Exactly solvable pieces for the spin-3/2 Heisenberg model on the J₁–J₂ honeycomb lattice, J = (1, −1)

Spins 3/2 sit on the infinite J₁–J₂ honeycomb lattice. Its 2D cell has two sites (A1, A2), and A2(−1,0) is A2 shifted by (−1,0) cells. Each cell's nine bonds form two symmetry classes:
class 1, J₁ = 1: A1–A2, A1–A2(−1,0), A1–A2(0,−1) (first neighbours, making a connected net)
class 2, J₂ = −1: A1–A1(1,0), A1–A1(0,1), A1–A1(1,−1), A2–A2(1,0), A2–A2(0,1), A2–A2(1,−1) (second neighbours, making separate nets)
H = Σ J Sᵢ·Sⱼ counts each bond once, with ħ = 1. Bound the ground-state energy per site, e.

Decimal bounds are rounded outwards (lower ones down, upper ones up). Gaps and percentages come from the printed numbers.

Let cₖ be the mean of ⟨S·S⟩ over class k. The classes have 3/2 and 3 bonds per site, so e = (3/2)c₁ − 3c₂. An operator inequality on a small piece, averaged over its symmetry copies, constrains c₁ and c₂ in any state. Minimizing e under such constraints gives a lower bound. A piece's sites are numbered as listed, and a sum of spins shares its letter with its quantum number.

Single bonds allow −15/4 ≤ c₁, c₂ ≤ 9/4, so e ≥ −99/8, with the optimum c = (−15/4, 9/4).

Stars.
(a) On the three-arm star {A1, A2, A2(−1,0), A2(0,−1)}, K = S₂+S₃+S₄ and T = S₁+K give S₁·K = (1/2)T(T+1) − (1/2)K(K+1) − 15/8, with minimum −33/4 at (K, T) = (9/2, 3) (next −27/4 at (7/2, 2), then −21/4 at (5/2, 1)). Its three bonds of class 1 give 3c₁ ≥ −33/4, which the last optimum's −45/4 violates.
By c₂ ≤ 9/4 and (a), e = 3(−c₂) + (1/2)(3c₁) ≥ −27/4 − 33/8 = −87/8, now at c = (−11/4, 9/4).

Simplices gain nothing, as c = (−11/4, 9/4) still satisfies all 3 inequalities kept for these pieces, which aren't listed here.

Complete multipartite pieces gain nothing, as c = (−11/4, 9/4) still satisfies all 3 inequalities kept for these pieces, which aren't listed here.

Pieces with weighted inner bonds.
(b) On the tailed triangle {A1, A2(−1,0), A2, A2(0,−1)}, K = S₃+S₄, L = S₂+K and T = S₁+L give 2S₁·L + S₃·S₄ = T(T+1) − L(L+1) + (1/2)K(K+1) − 15/2, with minimum −57/4 at (K, L, T) = (2, 7/2, 2) and (3, 9/2, 3) (next −53/4 at (1, 5/2, 1)). Its bonds 1–2, 1–3, 1–4 (class 1) and 3–4 (class 2), counted with their weights, give 6c₁ + c₂ ≥ −57/4, which the last optimum's −57/4 just meets.
They gain nothing, as c = (−11/4, 9/4) still satisfies all 184 inequalities kept for these pieces. The others aren't listed here.

Trial states give upper bounds.
Put A2 down and A1 up in every cell. Then 3 of 3 and 0 of 6 bonds are antiparallel, so c = (−9/4, 9/4) and e ≤ −81/8 = −10.125.
On each antiparallel bond, with i up and j down, now apply exp(−2iθ SˣᵢSʸⱼ), and write s = sin θ, u = cos θ. These gates commute, and a partner of spin S shortens a site's mean spin by u^(2S). Summing 2S over a site's partners gives m = 9. With g = uᵐ⁻¹, a gated bond's ⟨S·S⟩ is multiplied by gᵢgⱼ + s(gᵢ + gⱼ), and any other's by u^(2S) for each partner that its ends don't share:
  c₁ = −(9/4)u¹⁶ − (9/2)su⁸
  c₂ = (9/4)u¹²
At s = 0.05, c ≈ (−2.42815, 2.21646) and e ≤ −10.2916.

Each row keeps the pieces above it, except in the last column. Gaps run from the exact fractions above to the −10.2916 of the gated state, relative to its magnitude.
pieces added | inequalities kept for these pieces (the strongest for each left side) | e ≥ | gap | e ≥ from these and single bonds
single bonds | 4 | −12.3750 | 20% | −12.3750
stars | 7 | −10.8750 | 5.7% | −10.8750
simplices | 3 | −10.8750 | 5.7% | −12.3750
complete multipartite pieces | 3 | −10.8750 | 5.7% | −12.3750
pieces with weighted inner bonds | 184 | −10.8750 | 5.7% | −10.8750
The last column also rests on:
  for pieces with weighted inner bonds, e = (13/4)(−c₂) + (1/4)(6c₁ + c₂) ≥ −117/16 − 57/16 = −87/8
Of the inequalities kept in all rows together, 195 aren't printed above, as no bound in the table needs them.

So −10.8750 ≤ e ≤ −10.2916. The gated state leaves slack 0.0335 in c₂ ≤ 9/4 and 0.9656 in (a). Multiplied by 3 and 1/2, that is 17% and 83% of the gap of 0.5834. With e ≤ −10.2916, the inequalities above force −2.750 ≤ c₁ ≤ −2.361; c₂ ≥ 2.070. Separable pairs have c₁ ≥ −9/4, so there are entangled bonds in class 1.